A lower bound from overlapping impurity models for a 13-site piece of the square lattice in the Hubbard model

The sites, with one orbital each, lie on a square grid:

 1   2   3
 4   5   6   7   8
             9  10  11
                12  13

The 16 nearest-neighbour bonds are 1–2–3, 4–5–6–7–8, 9–10–11, 12–13, 1–4, 2–5, 3–6, 7–9, 8–10, 10–12 and 11–13. The Hamiltonian is H = −t Σ hᵢⱼ + U Σ nᵢ↑nᵢ↓, where hᵢⱼ = Σσ (c†ᵢσ cⱼσ + h.c.) hops along a bond. Here t = 1 and U = 2, so energies are in units of t.

We bound E₀, the lowest energy of this finite lattice model with 12 electrons, by writing H as small impurity models plus free electrons.

Bounds are rounded outwards (lower ones down, upper ones up). Gaps and their percentages come from the printed numbers.

The one-electron levels are ±2.599, ±2.364, ±1.580, ±0.967, ±0.477 and 0 (three times), so 12 free electrons leave an open shell, with two in the three orbitals at 0. The best determinant found, with Sᶻ = 1, gives −11.060 and a matrix-product state of bond dimension 320 gives E₀ ≤ −11.724. The difference, 0.664, serves as the correlation energy.

Let P be the spin-summed density matrix of free electrons at a temperature τ. For τ = 0.3, the best of seven tried for single sites, the chemical potential is −0.14 and the occupations, each rounded from its full value, are over 1.99 (×2), 1.98, 1.88, 1.51, 0.78 (×3), 0.23, 0.05, 0.01 and under 0.01 (×2). In P, site i is tied to just one other orbital, its bath fᵢ ∝ Σ Pᵢⱼcⱼ over j ≠ i. Since 2n↑n↓ = (n − 1)² + (n − 1), we take from H, for each site, the two-orbital piece (nᵢ − 1)² − vΣσ(c†ᵢσfᵢσ + h.c.) + a(nᵢ − 1) + b(Σσ f†ᵢσfᵢσ − 1), with fᵢ normalized. What remains has no interaction, and the lowest energies of all the parts add up to a lower bound, although the fᵢ overlap. A piece's lowest energy is taken over all electron numbers. Below, fᵢ is row i of 100P, rounded and without its smallest entries, for the first of the equivalent sites; v, a and b are tuned; and the slack is the piece's mean in the symmetry-averaged trial state less its bound.

sites | fᵢ ∝ | v | a | b | energy ≥ | slack
1 | 57c₄ + 52c₂ − 29c₆ + 7c₅ + 6c₈ + 6c₉ − 4c₇ + 3c₁₀ − 3c₁₁ − 3c₁₂ | 0.35 | 0.22 | 0.01 | −0.3671 | 0.109
2 | 59c₃ + 52c₁ + 24c₅ − 15c₇ + 8c₁₀ + 5c₄ − 5c₁₃ + 4c₆ | 0.25 | 0.21 | 0 | −0.2126 | 0.110
3 | 59c₂ + 49c₆ − 36c₄ − 7c₈ − 7c₉ + 4c₅ + 3c₁₁ + 3c₁₂ | 0.34 | 0.27 | 0.12 | −0.3475 | 0.070
4 | 57c₁ + 56c₅ − 36c₃ + 5c₂ | 0.36 | 0.21 | 0.07 | −0.3797 | 0.068
5 | 56c₄ + 48c₆ + 24c₂ + 7c₁ − 7c₈ − 7c₉ + 4c₃ + 3c₇ + 3c₁₁ + 3c₁₂ | 0.25 | 0.17 | −0.04 | −0.2126 | 0.143
6 | 50c₇ + 49c₃ + 48c₅ − 29c₁ − 17c₁₀ + 10c₁₃ + 4c₂ | 0.43 | 0.43 | 0.25 | −0.5003 | 0.071
7 | 50c₆ + 48c₈ + 48c₉ − 15c₂ − 12c₁₁ − 12c₁₂ + 5c₁₀ − 5c₁₃ − 4c₁ + 3c₅ | 0.36 | 0.1 | −0.25 | −0.3962 | 0.154
8, 9 | 48c₇ + 44c₁₀ − 17c₁₃ + 10c₉ − 7c₃ − 7c₅ + 6c₁ | 0.22 | 0.22 | −0.15 | −0.1845 | 0.121
10 | 44c₈ + 44c₉ + 39c₁₁ + 39c₁₂ − 17c₆ + 8c₂ + 6c₁₃ + 5c₇ + 3c₁ | 0.34 | 0.16 | −0.18 | −0.3621 | 0.155
11, 12 | 56c₁₃ + 39c₁₀ − 12c₇ + 11c₁₂ − 3c₁ + 3c₃ + 3c₅ | 0.24 | 0.21 | −0.17 | −0.2111 | 0.112
13 | 56c₁₁ + 56c₁₂ − 17c₈ − 17c₉ + 10c₆ + 6c₁₀ − 5c₂ − 5c₇ | 0.32 | 0.24 | −0.1 | −0.3297 | 0.121

The 13 pieces add up to at least −3.899. H's one-body matrix less theirs has eigenvalues e = −2.029, −1.546, −0.822, −0.439, −0.282, −0.281 (twice), −0.278, −0.275, −0.117, 0.864, 1.490 and 1.885, and the remainder is Σ e(n − 1) over those orbitals, plus (U/2)(12 − 13) = −1. With 12 electrons Σ e(n − 1) is at least −8.687, so E₀ ≥ −1 − 8.687 − 3.899 = −13.586. The 13 pieces' slacks add up to 1.467, which is 79% of the 1.862 between this and the upper bound.

With P unrounded, τ sets how far the baths reach. A piece can also be a bond with its baths (orthogonalized to it and each other), any one-body terms and tuned shares of U. Each bound is found and verified in about 0.2 s for sites and 1.3 s for bonds, and gaps are shares of the correlation energy.

τ | neighbours' share of Σ Pᵢⱼ², i ≠ j | E₀ ≥ from 13 sites | gap | E₀ ≥ from 16 bonds | gap
0.1 | 84% | −13.712 | 299% | −12.827 | 166%
0.2 | 87% | −13.626 | 286% | −12.758 | 156%
0.3 | 90% | −13.560 | 277% | −12.681 | 144%
0.5 | 94% | −13.597 | 282% | −12.576 | 128%
0.7 | 97% | −13.740 | 304% | −12.534 | 122%
1 | 99% | −13.886 | 326% | −12.540 | 123%
2 | 99.8% | −14.041 | 349% | −12.617 | 134%

Without baths, the bounds and gaps are −15.973 (640%) for sites, −14.999 (493%) for bonds, −14.103 (358%) for triples and −12.866 (172%) for connected sets of four. At best, −12.534 ≤ E₀ ≤ −11.724. At other U, the best of those temperatures give:

U | best determinant | E₀ ≤ | τ | E₀ ≥ from sites | gap | τ | E₀ ≥ from bonds | gap
0.5 | −14.7038 | −14.7506 | 0.1 | −15.1610 | 877% | 0.1 | −14.9627 | 453%
1 | −13.451 | −13.636 | 0.1 | −14.508 | 471% | 0.5 | −14.096 | 249%
4 | −7.769 | −9.024 | 0.7 | −12.121 | 247% | 1 | −10.286 | 101%
8 | −4.937 | −6.353 | 2 | −10.174 | 270% | 2 | −8.193 | 130%